9 repelling beads joined by 13 springs

Classical beads a to i move in a plane. Each of the springs ab, ag, ai, bc, bh, cd, cf, ch, de, dh, ef, eg, hi has the energy r²/2, and each of the 36 pairs of beads adds 1/r², r being their distance. Springs can cross. Enclose the lowest energy E₀.

Bounds are rounded outwards (lower ones down, upper ones up), the best c down, and energies in other dimensions up. Unless stated otherwise, gaps come from the printed bounds, and shares of the gap are rounded so that they add up.

For any w > 0, 1/r² ≥ m(w) − wr²/2 with m = √(2w), and equality at w = 2/r⁴. Giving each pair a weight w leaves Σ m(w) plus a quadratic form in the positions, with the matrix Ω = L − L(w), where L is the springs' graph Laplacian and L(w) that of the weights. So Ω ⪰ 0 proves E₀ ≥ Σ m(w).

Equal weights. The degrees are 3, 3, 4, 3, 3, 2, 2, 4, 2, and det(λ − L) = λ(λ⁴ − 13λ³ + 58λ² − 102λ + 57)(λ⁴ − 13λ³ + 58λ² − 104λ + 63). Its lowest nonzero root, 1.0506, must cover the eigenvalue 9w of L(w), so w = 0.1167 (rounded down) and E₀ ≥ 17.39.

Paths. There are 13, 16, 7 pairs at graph distances D = 1, 2, 3. Try w = c/D⁴. By Cauchy–Schwarz a pair's r² is at most D times the sum of r² along a shortest path, so it loads each spring there by c/D³, shared equally among such paths. The loads, divided by c, are
ag eg: 1 + 3/8 + (5/2)/27 = 1.4676
cf hi: 1 + 3/8 + (25/12)/27 = 1.4522
ab de: 1 + 3/8 + (23/12)/27 = 1.446
bc dh: 1 + (5/2)/8 + (19/12)/27 = 1.3711
ai ef: 1 + 2/8 + (13/12)/27 = 1.2901
ch: 1 + 2/8 + 1/27 = 1.287
bh cd: 1 + (3/2)/8 + (5/6)/27 = 1.2184
Loads up to 1 keep Ω ⪰ 0, so c ≈ 0.6814. The unrounded c gives m ≈ 1.1674, 0.2918, 0.1297 and E₀ ≥ 20.75. Testing Ω directly allows c = 0.7684, for 22.03.

Free weights. E is convex in the Gram matrix of the beads, so its minimum in 8 dimensions is easy to find, and its unrounded distances give the best w, here rounded down.
pairs | D | r | w | m | r in 2D
ab de | 1 | 1.387 | 0.54 | 1.0392 | 1.22
ag eg | 1 | 1.401 | 0.518 | 1.0178 | 1.48
ai ef | 1 | 1.332 | 0.636 | 1.1278 | 1.45
bc dh | 1 | 1.324 | 0.649 | 1.1393 | 1.59
bh cd | 1 | 1.256 | 0.804 | 1.2681 | 1.03
cf hi | 1 | 1.377 | 0.556 | 1.0545 | 1.52
ch | 1 | 1.283 | 0.739 | 1.2157 | 1.22
ac eh | 2 | 2.308 | 0.0704 | 0.3752 | 2.79
ae | 2 | 2.316 | 0.0694 | 0.3726 | 2.55
ah ce | 2 | 1.844 | 0.173 | 0.5882 | 2.16
bd | 2 | 2.078 | 0.107 | 0.4626 | 1.20
bf di | 2 | 2.358 | 0.0647 | 0.3597 | 2.54
bg dg | 2 | 2.241 | 0.0792 | 0.3980 | 1.87
bi df | 2 | 1.731 | 0.222 | 0.6663 | 1.35
ci fh | 2 | 2.493 | 0.0517 | 0.3216 | 2.64
fg gi | 2 | 2.420 | 0.0583 | 0.3415 | 2.81
ad be | 3 | 2.405 | 0.0597 | 0.3455 | 2.14
af ei | 3 | 2.936 | 0.0269 | 0.2319 | 3.45
cg gh | 3 | 2.489 | 0.0521 | 0.3228 | 2.87
fi | 3 | 3.518 | 0.013 | 0.1612 | 3.84
Ω has the diagonal 0.907, 0.474, 0.905, 0.474, 0.907, 0.371, 0.585, 0.905, 0.371, and exact elimination finds only the positive pivots 0.907, 0.241, 0.487, 0.391, 0.03, 0.03, 0.001, 0.005. So E₀ ≥ 23.40. Weights of 14 digits (<0.01 s) give 23.41, and with the best of 150 descents in 2D,
23.41 ≤ E₀ ≤ 24.81.

Relative to the upper bound, the gap is 30% with equal weights, 16% with paths, 11% with the best c and 5.6% with free weights. The relaxed optimum spans 3 dimensions (numerically), with Σx² = 9.53, 5.42, 2.32 along its principal axes. The trial has Σx² = 12.1, 7.33. Of the gap, from unrounded values, 8.2% is the quadratic form Ω, and the tangents lose 91.8%, led by the rows of bd (22.3%), bh (14.7%) and bi (12.1%). The best energies found in 1D (42.56) and in 3D (23.42) obey the same bound.